Exactly solvable pieces for the mixed-spin (1, 1/2) Heisenberg model on a modulated dice lattice, J = (1/4, 1, 3/4)

Spins 1 (A sites) and 1/2 (B sites) sit on an infinite dice lattice with a periodic pattern of couplings. Its 2D cell has six sites (A1, A2, B1 to B4), and B3(0,1) is B3 shifted by (0,1) cells. Each cell's twelve bonds form three symmetry classes:
class 1, J₁ = 1/4: A1–B2, A1–B4, A2–B1, A2–B3(0,1) (making three-site paths)
class 2, J₂ = 1: A1–B2(1,0), A1–B4(1,0), A2–B1(−1,0), A2–B3(−1,1) (making three-site paths)
class 3, J₃ = 3/4: A1–B1, A1–B3, A2–B2, A2–B4(0,1) (making three-site paths)
H = Σ J Sᵢ·Sⱼ counts each bond once, with ħ = 1. Bound the ground-state energy per site, e.

Decimal bounds are rounded outwards (lower ones down, upper ones up). Gaps and percentages come from the printed numbers.

Let cₖ be the mean of ⟨S·S⟩ over class k. The classes have 2/3, 2/3 and 2/3 bonds per site, so e = (1/6)c₁ + (2/3)c₂ + (1/2)c₃. An operator inequality on a small piece, averaged over its symmetry copies, constrains c₁, c₂ and c₃ in any state. Minimizing e under such constraints gives a lower bound. A piece's sites are numbered as listed, and a sum of spins shares its letter with its quantum number.

Single bonds allow −1 ≤ c₁, c₂, c₃ ≤ 1/2 for spins 1/2 and 1, so e ≥ −4/3, with the optimum c = (−1, −1, −1).

Stars.
(a) On the two-arm star {B1, A1, A2(1,0)}, K = S₂+S₃ and T = S₁+K give S₁·K = (1/2)T(T+1) − (1/2)K(K+1) − 3/8, with minimum −3/2 at (K, T) = (2, 3/2) (next −1 at (1, 1/2), then 0 at (0, 1/2)). Its bonds 1–3 (class 2) and 1–2 (class 3) give c₂ + c₃ ≥ −3/2, which the last optimum's −2 violates.
(b) The two-arm star {B1, A2, A2(1,0)} has the levels of (a). Its bonds 1–2 (class 1) and 1–3 (class 2) give c₁ + c₂ ≥ −3/2, which the last optimum's −2 violates.
By (a) and (b), e = (1/2)(c₂ + c₃) + (1/6)(c₁ + c₂) ≥ −3/4 − 1/4 = −1, now at c = (−1/2, −1, −1/2).

Complete multipartite pieces.
(c) On the square {B2(1,0), B4(1,0), A1, A1(1,0)} (opposite corners first), K = S₁+S₂, L = S₃+S₄ and T = K+L give K·L = (1/2)T(T+1) − (1/2)L(L+1) − (1/2)K(K+1), with minimum −3 at (K, L, T) = (1, 2, 1) (next −2 at (1, 1, 0)). Its bonds 1–4, 2–4 (class 1) and 1–3, 2–3 (class 2) give 2c₁ + 2c₂ ≥ −3, which the last optimum's −3 just meets.
They gain nothing, as c = (−1/2, −1, −1/2) still satisfies all 3 inequalities kept for these pieces. The others are 2c₁ + 2c₃ ≥ −3, from equal weights on the square {B1, B2, A1, A2} (opposite corners first); and 2c₂ + 2c₃ ≥ −3, from equal weights on the square {B1, B2(1,0), A1, A2(1,0)} (opposite corners first).

Trial states give upper bounds.
Put B1, B2, B3 and B4 down and A1 and A2 up in every cell. Then 4 of 4, 4 of 4 and 4 of 4 bonds are antiparallel, so c = (−1/2, −1/2, −1/2) and e ≤ −2/3 < −0.6666.
On each antiparallel bond of class 2 or 3, with i up and j down, now apply exp(−2iθ SˣᵢSʸⱼ), and write s = sin θ, u = cos θ. These gates commute, and a partner of spin S shortens a site's mean spin by u^(2S). Summing 2S over a site's partners gives m = 4. With g = uᵐ⁻¹, a gated bond's ⟨S·S⟩ is multiplied by gᵢgⱼ + s(gᵢ + gⱼ), and any other's by u^(2S) for each partner that its ends don't share:
  c₁ = −(1/2)u⁸
  c₂ = −(1/2)u⁶ − su³
  c₃ = −(1/2)u⁶ − su³
At s = 0.24, c ≈ (−0.39438, −0.63805, −0.63805) and e ≤ −0.8101.
Or isolate the two-arm stars {A1, B2(1,0), B4(1,0)} and {A2, B1(−1,0), B3(−1,1)}, repeated in every cell. Rotation-averaged ground states make all other bonds vanish. On {A1, B2(1,0), B4(1,0)}, K = S₂+S₃ and T = S₁+K give S₁·K = (1/2)T(T+1) − (1/2)K(K+1) − 1, with minimum −2 at (K, T) = (1, 0). So e ≤ (−2 × 2)/6 = −2/3 < −0.6666.

Each row keeps the pieces above it, except in the last column. Gaps run from the exact fractions above to the −0.8101 of the gated state, relative to its magnitude.
pieces added | inequalities kept for these pieces (the strongest for each left side) | e ≥ | gap | e ≥ from these and single bonds
single bonds | 6 | −1.3334 | 65% | −1.3334
stars | 16 | −1.0000 | 23% | −1.0000
complete multipartite pieces | 3 | −1.0000 | 23% | −1.0000
The last column also rests on:
  for complete multipartite pieces, e = (1/12)(2c₁ + 2c₂) + (1/4)(2c₂ + 2c₃) ≥ −1/4 − 3/4 = −1
Of the inequalities kept in all rows together, 14 aren't printed above, as no bound in the table needs them.

So −1.0000 ≤ e ≤ −0.8101. The gated state leaves slack 0.2239 in (a) and 0.4676 in (b). Multiplied by 1/2 and 1/6, that is 59% and 41% of the gap of 0.1899. With e ≤ −0.8101, single bonds and the lettered inequalities force c₂ ≤ −0.215; c₃ ≤ −0.120.

Varying J₁ alone also uses:
  c₁ + c₂ + c₃ ≥ −2, from equal weights on the three-arm star {B1, A1, A2, A2(1,0)}
The bound is then a broken line:
J₁ | optimal c | e ≥
0 to 1 | (−1/2, −1, −1/2) | −11/12 − (1/3)J₁
1 to 2 | (−1, −1/2, −1/2) | −7/12 − (2/3)J₁